3-state Potts model on the trellis lattice, with J₁, J₂, J₂′, J₃ and J₅

The infinite trellis lattice has sites (0,0), (0,1), repeated with periods (2,0) and (1,2), with metric R² = x² + 3y². Each site has one of 3 colours s, and H = Σ J δ(sᵢ, sⱼ), counting each pair once, with couplings labelled by symmetry class.

class | R² | example | pairs per site
1 | 3 | (0,0) to (0,1) | 1/2
2 | 4 | (1,−1) to (0,0) | 1
2′ | 4 | (0,0) to (2,0) | 1
3 | 7 | (0,0) to (2,1) | 1
5 | 13 | (0,0) to (1,2) | 2

Bound the ground-state energy per site, E₀, for (J₁, J₂, J₂′, J₃, J₅) = (12, 11, 9, 7, 3), (20, −9, 13, 7, −7), (−4, 1, 1, 1, −1) and (6, 3, 2, −3, 1).

With spatial averages P = ⟨δ(sᵢ, sⱼ)⟩, the energy per site is E = (1/2)J₁P₁ + J₂P₂ + J₂′P₂′ + J₃P₃ + 2J₅P₅. An inequality that holds in every state of a small cluster can be averaged over all the cluster's symmetry images. That makes it a linear constraint on these moments in any configuration, periodic or not. Below, a, b, c, … are the values on a cluster's sites, in order, and brackets give the classes of their pairs. Each step adds a constraint that the last optimum violates, and minimizes E again. The steps were picked from a wider search, with the final certificate known.

For (12, 11, 9, 7, 3), E = 6P₁ + 11P₂ + 9P₂′ + 7P₃ + 6P₅. Term by term, E ≥ 0 at the moments (P₁, P₂, P₂′, P₃, P₅) = (0, 0, 0, 0, 0).
On the 4-site cluster a (1,−1), b (0,0), c (2,0), d (0,1) [bd in class 1; ab, ac in 2; bc in 2′; cd in 3; ad in 5], unit weights give ⟨Σ N²⟩ = 4 + 2P₁ + 4P₂ + 2P₂′ + 2P₃ + 2P₅ ≥ 4+1+1, or L₁ = −1 + P₁ + 2P₂ + P₂′ + P₃ + P₅ ≥ 0. Here N is the total weight of the sites of one colour, and 3 integers with a given sum have the least Σ N² when as equal as possible. It was −1 at the last optimum; now linear programming gives E ≥ 11/2 at (0, 1/2, 0, 0, 0).
On the rectangle a (0,0), b (2,0), c (0,1), d (2,1) [ac, bd in 1; ab, cd in 2′; ad, bc in 3], unit weights give ⟨Σ N²⟩ = 4 + 4P₁ + 4P₂′ + 4P₃ ≥ 4+1+1, or L₂ = −1 + 2P₁ + 2P₂′ + 2P₃ ≥ 0. It was −1; now E ≥ 23/4 at (1/2, 1/4, 0, 0, 0).
On a (0,0), b (2,0), c (0,1), d (1,2) [ac in 1; cd in 2; ab in 2′; bc in 3; ad, bd in 5], unit weights give ⟨Σ N²⟩ = 4 + 2P₁ + 2P₂ + 2P₂′ + 2P₃ + 4P₅ ≥ 4+1+1, or L₃ = −1 + P₁ + P₂ + P₂′ + P₃ + 2P₅ ≥ 0. It was −1/4; now E ≥ 35/6 at (1/2, 1/6, 0, 0, 1/6).
On a (0,0), b (2,0), c (0,1), d (2,1), e (1,2) [ac, bd in 1; ce, de in 2; ab, cd in 2′; ad, bc in 3; ae, be in 5], unit weights give ⟨Σ N²⟩ = 5 + 4P₁ + 4P₂ + 4P₂′ + 4P₃ + 4P₅ ≥ 4+4+1, or L₄ = −1 + P₁ + P₂ + P₂′ + P₃ + P₅ ≥ 0. It was −1/6; now E ≥ 6 at (1/2, 0, 0, 0, 1/2).
The certificate is E − 6 = 6L₄ + 5P₂ + 3P₂′ + P₃, in which no term is negative. From above, a search of periodic cells suggests colour 1 where x ≡ 0 mod 3; colour 2 for 2; otherwise colour 3 (6-site cell). Per cell 3 of 3, 0 of 6, 0 of 6, 0 of 6 and 0 of 12 pairs are alike, and the moments are (1, 0, 0, 0, 0), so E₀ = 6.
Relative to the ordering energy (a uniformly random configuration’s energy minus this one’s), 13 − 6 = 7, the gap went 86%, 7.1%, 3.6%, 2.4%, 0, and dropping one constraint reopens it to 2.4% (L₄). The simpler choice of colour 1 where 2x − y ≡ 3 mod 8; colour 2 for 7; otherwise colour 3 (4-site cell) has moments (0, 0, 1/2, 0, 3/4), so the certificate's nonzero terms are L₄ = 1/4 and P₂′ = 1/2, and it lies 6·(1/4) + 3·(1/2) = 3 above the lower bound.

For (20, −9, 13, 7, −7), E = 10P₁ − 9P₂ + 13P₂′ + 7P₃ − 14P₅. With L₁ to L₄, E ≥ −39/2 at (0, 1, 0, 1/2, 1).
On (1,−2), (0,0), (2,0) [bc in 2′; ab, ac in 5], weights −1, 1, 1 give ⟨Σ N²⟩ = 3 + 2P₂′ − 4P₅ ≥ 1, or L₅ = 1 + P₂′ − 2P₅ ≥ 0. It was −1; now E ≥ −13 at (0, 1, 1/2, 0, 3/4).
On (1,−1), (0,0), (2,0) [ab, ac in 2; bc in 2′], weights −1, 1, 1 give ⟨Σ N²⟩ = 3 − 4P₂ + 2P₂′ ≥ 1, or L₆ = 1 − 2P₂ + P₂′ ≥ 0. It was −1/2; now E ≥ −43/4 at (0, 3/4, 1/2, 0, 3/4).
On the sites of L₃, weights 1, 1, 1, −1 give ⟨Σ N²⟩ = 4 + 2P₁ − 2P₂ + 2P₂′ + 2P₃ − 4P₅ ≥ 1+1, or L₇ = 1 + P₁ − P₂ + P₂′ + P₃ − 2P₅ ≥ 0. It was −3/4; now E ≥ −8 at (0, 1/2, 0, 1/2, 1/2).
The certificate is E + 8 = (5/3)L₂ + (10/3)L₅ + (8/3)L₆ + (11/3)L₇ + 3P₁. Take colour 1 where x + y ≡ 0 mod 3; colour 2 for 1; otherwise colour 3 (6-site cell). Per cell 0 of 3, 3 of 6, 0 of 6, 3 of 6 and 6 of 12 pairs are alike, which matches the optimum, so E₀ = −8.
Relative to the ordering energy, 7/3 + 8 = 31/3, the gap went 111%, 48%, 27%, 0, and dropping one constraint reopens it to 9.7% (L₆) or 27% (L₇). Dropping just L₂ or L₅ costs nothing. For general couplings the multipliers are (J₂ + 2J₂′ + J₃ + 2J₅)/6 on L₂, (J₂ + 2J₂′ − 2J₃ − J₅)/3 on L₅, (J₂′ + J₅ − J₂ − J₃)/3 on L₆, (2J₃ − J₂ − 2J₂′ − 2J₅)/3 on L₇ and (J₁ − 2J₃)/2 on P₁. Varying J₅ alone, the proof holds for −12 ≤ J₅ ≤ −3/2.

For (−4, 1, 1, 1, −1), E = −2P₁ + P₂ + P₂′ + P₃ − 2P₅. With L₁ to L₇, E ≥ −3 at (1, 0, 0, 0, 1/2).
On (0,0), (0,1), (1,2) [ab in 1; bc in 2; ac in 5], weights −1, 1, 1 give ⟨Σ N²⟩ = 3 − 2P₁ + 2P₂ − 2P₅ ≥ 1, or L₈ = 1 − P₁ + P₂ − P₅ ≥ 0. It was −1/2; now E ≥ −5/2 at (1, 1/2, 0, 0, 1/2).
The certificate is E + 5/2 = (1/2)L₅ + L₈ + (1 − P₁) + (1/2)P₂′ + P₃. Take colour 1 where 2x − y ≡ 0, 7 mod 8; otherwise colour 2 (4-site cell). Per cell 2 of 2, 2 of 4, 0 of 4, 0 of 4 and 4 of 8 pairs are alike, which matches the optimum, so E₀ = −5/2.
Relative to the ordering energy, −1/3 + 5/2 = 13/6, the gap went 23%, 0, and dropping one constraint reopens it to 23% (L₈). Dropping just L₅ costs nothing. As P₅ = 1/2 − (1/2)L₅ + (1/2)P₂′, any configuration within ε of E₀ has 1/2 − ε ≤ P₅ ≤ 1/2 + ε.

For (6, 3, 2, −3, 1), E = 3P₁ + 3P₂ + 2P₂′ − 3P₃ + 2P₅. With L₁ to L₈, E ≥ −3 at (0, 0, 0, 1, 0).
On a (0,0), b (0,1), c (−1,2), d (1,2) [ab in 1; bc, bd in 2; cd in 2′; ac, ad in 5], unit weights give ⟨Σ N²⟩ = 4 + 2P₁ + 4P₂ + 2P₂′ + 4P₅ ≥ 4+1+1, or L₉ = −1 + P₁ + 2P₂ + P₂′ + 2P₅ ≥ 0. It was −1; now E ≥ −2 at (0, 0, 0, 1, 1/2).
On (0,0), (2,1), (1,2) [bc in 2; ab in 3; ac in 5], weights −1, 1, 1 give ⟨Σ N²⟩ = 3 + 2P₂ − 2P₃ − 2P₅ ≥ 1, or L₁₀ = 1 + P₂ − P₃ − P₅ ≥ 0. It was −1/2; now E ≥ −7/4 at (0, 1/4, 0, 1, 1/4).
The certificate is E + 7/4 = (5/4)L₉ + (1/2)L₁₀ + (7/4)P₁ + (3/4)P₂′ + (5/2)(1 − P₃). Take colour 1 at (0,0), (2,1); colour 2 at (3,2), (1,3); otherwise colour 3, with periods (4,0), (2,4) (8-site cell). Per cell 0 of 4, 2 of 8, 0 of 8, 8 of 8 and 4 of 16 pairs are alike, which matches the optimum, so E₀ = −7/4.
Relative to the ordering energy, 7/3 + 7/4 = 49/12, the gap went 31%, 6.1%, 0, and dropping one constraint reopens it to 31% (L₉) or 6.1% (L₁₀). For general couplings the multipliers are (J₂ + 2J₅)/4 on L₉, (J₂ − 2J₅)/2 on L₁₀, (2J₁ − J₂ − 2J₅)/4 on P₁, (4J₂′ − J₂ − 2J₅)/4 on P₂′ and (2J₅ − J₂ − 2J₃)/2 on (1 − P₃). Varying J₃ alone, the proof holds for J₃ ≤ −1/2. Above −1/2 the structure is beaten by colour 1 where 2x − y ≡ 0, 1 mod 6; colour 2 for 2, 3; otherwise colour 3 (6-site cell), with moments (0, 0, 0, 1/2, 1/2).

The searches whose results were kept took 0.2 s.